Model of an ion on its first red and second blue sidebands with a Kerr term: which of two sectors lies lower

A doublet (σz = ±1, σ₊ = σ₋† = |↑⟩⟨↓|) couples to an untruncated oscillator a. In units of a's quantum,
H = a†a + 0.5σz + 0.2a†²a² + 0.6(aσ₊ + a†σ₋) + 0.3(a†²σ₊ + a²σ₋).
E₁ is the lowest energy among the states that H connects to |0,↓⟩ (no quanta), and E₂ the same for |0,↑⟩. Enclose E₂ − E₁.

Bounds, which may include a small safety margin, are rounded outwards (lower ones down, upper ones up), and pivots are rounded down. Gaps come from the printed numbers.

First sector. aσ₊ annihilates |0,↓⟩, and a†²σ₊ and a†σ₋ alternately generate |0,↓⟩, |2,↑⟩, |3,↓⟩, |5,↑⟩, |6,↓⟩, …. In this chain d(n) = ⟨n|H|n⟩ and β(n) = ⟨n−1|H|n⟩², counting sites from 0.
|3j,↓⟩: d(2j) = 3j − 0.5 + 0.2(3j)(3j−1) = 1.8j² + 2.4j − 0.5, β(2j) = 0.36(3j).
|3j+2,↑⟩: d(2j+1) = (3j+2) + 0.5 + 0.2(3j+2)(3j+1) = 1.8j² + 4.8j + 2.9, β(2j+1) = 0.09(3j+2)(3j+1).
Thus d = −0.5, 2.9, 3.7, 9.5, 11.5, 19.7, 22.9, 33.5, … and β = 0, 0.18, 1.08, 1.8, 2.16, 5.04, 3.24, 9.9, ….

Second sector. a²σ₋ annihilates |0,↑⟩, and a†σ₋ and a†²σ₊ alternately generate |0,↑⟩, |1,↓⟩, |3,↑⟩, |4,↓⟩, |6,↑⟩, ….
|3j,↑⟩: d(2j) = 3j + 0.5 + 0.2(3j)(3j−1) = 1.8j² + 2.4j + 0.5, β(2j) = 0.09(3j)(3j−1).
|3j+1,↓⟩: d(2j+1) = (3j+1) − 0.5 + 0.2(3j+1)(3j) = 1.8j² + 3.6j + 0.5, β(2j+1) = 0.36(3j+1).
Thus d = 0.5, 0.5, 4.7, 5.9, 12.5, 14.9, 23.9, 27.5, … and β = 0, 0.36, 0.54, 1.44, 2.7, 2.52, 6.48, 3.6, ….

In the first sector, ψ = (50, −7, 2) has Σψ² = 2553 and Σdψ² = −1250 + 142.1 + 14.8 = −1093.1, and the links subtract 2(350√0.18 + 14√1.08) ≥ 326, so ⟨H⟩ ≤ (−1093.1 − 326)/2553 ≤ −0.555. For any weight q > 0, a link can lower the energy by at most qψ(n)² + (β/q)ψ(n−1)², by a completed square. So H ≥ diag R, with R(n) = d(n) − q(n) − β(n+1)/q(n+1) and q(0) = 0. In the second sector, q(2j) = 1.25(3j) and q(2j+1) = 1.25(3j+1) give
R(2j) = 1.8j² + 2.4j + 0.5 − 1.25(3j) − 0.288 = 1.8j² − 1.35j + 0.212,
R(2j+1) = 1.8j² + 3.6j + 0.5 − 1.25(3j+1) − 0.072(3j+2) = 1.8j² − 0.366j − 0.894.
Beyond site 3, R(n) ≥ R(4) = 4.712 ≥ x = −0.163, so there the pivots of H − x, eliminated inwards by p(n) = d(n) − x − β(n+1)/p(n+1), are at least q(n). From q(4) = 7.5, rounding down:
p(3): 6.063 − 2.7/7.5 → 5.703
p(2): 4.863 − 1.44/5.703 → 4.61
p(1): 0.663 − 0.54/4.61 → 0.545
p(0): 0.663 − 0.36/0.545 → 0.002
All are positive, so E₂ ≥ −0.163 > −0.555 ≥ E₁.

Conversely, for E₂, ψ = (45, −50, 8, −2) has Σψ² = 4593 and Σdψ² = 1012.5 + 1250 + 300.8 + 23.6 = 2586.9, and the links subtract 2(2250√0.36 + 400√0.54 + 16√1.44) ≥ 3326.2, so ⟨H⟩ ≤ (2586.9 − 3326.2)/4593 ≤ −0.16. For E₁, q(2j) = 1.25(3j) and q(2j+1) = 1.25(3j+2) give
R(2j) = 1.8j² + 2.4j − 0.5 − 1.25(3j) − 0.072(3j+1) = 1.8j² − 1.566j − 0.572,
R(2j+1) = 1.8j² + 4.8j + 2.9 − 1.25(3j+2) − 0.288 = 1.8j² + 1.05j + 0.112.
Beyond site 3, R(n) ≥ R(4) = 3.496 ≥ x = −0.558, and from q(4) = 7.5:
p(3): 10.058 − 2.16/7.5 → 9.77
p(2): 4.258 − 1.8/9.77 → 4.073
p(1): 3.458 − 1.08/4.073 → 3.192
p(0): 0.058 − 0.18/3.192 → 0.001
Hence 0.392 ≤ E₂ − E₁ ≤ −0.16 + 0.558 = 0.398.

With more digits, and the two gaps' sum relative to the splitting of about 0.395:
last site kept | E₁ | E₂ | both gaps/splitting | decided | time
1 | [−0.5569, −0.5521] | [−0.177, −0.099] | 0.21 | yes | 8 ms
2 | [−0.55653, −0.55620] | [−0.1620, −0.1581] | 0.011 | yes | 6 ms
3 | [−0.5564054, −0.5563993] | [−0.16144, −0.16123] | 5.5e-4 | yes | 8 ms
4 | [−0.55640319, −0.55640302] | [−0.1613518, −0.1613488] | 8.0e-6 | yes | 6 ms
So 0.3950512 ≤ E₂ − E₁ ≤ 0.3950544 from the last row, against 1 without the coupling. The last row's upper states have ⟨a†a⟩ ≈ 0.0382 and ⟨σz⟩ ≈ −0.965, against ⟨a†a⟩ ≈ 0.584 and ⟨σz⟩ ≈ −0.083 (uncertified).

With the couplings scaled by λ:
λ | E₂ − E₁
0.25 | [0.849, 0.850]
0.5 | [0.697, 0.698]
0.75 | [0.546, 0.547]
1 | [0.395, 0.396]
1.25 | [0.245, 0.246]
1.5 | [0.100, 0.101]
2 | [−0.168, −0.167]
Both levels are continuous in λ, so they cross between λ = 1.5 and 2.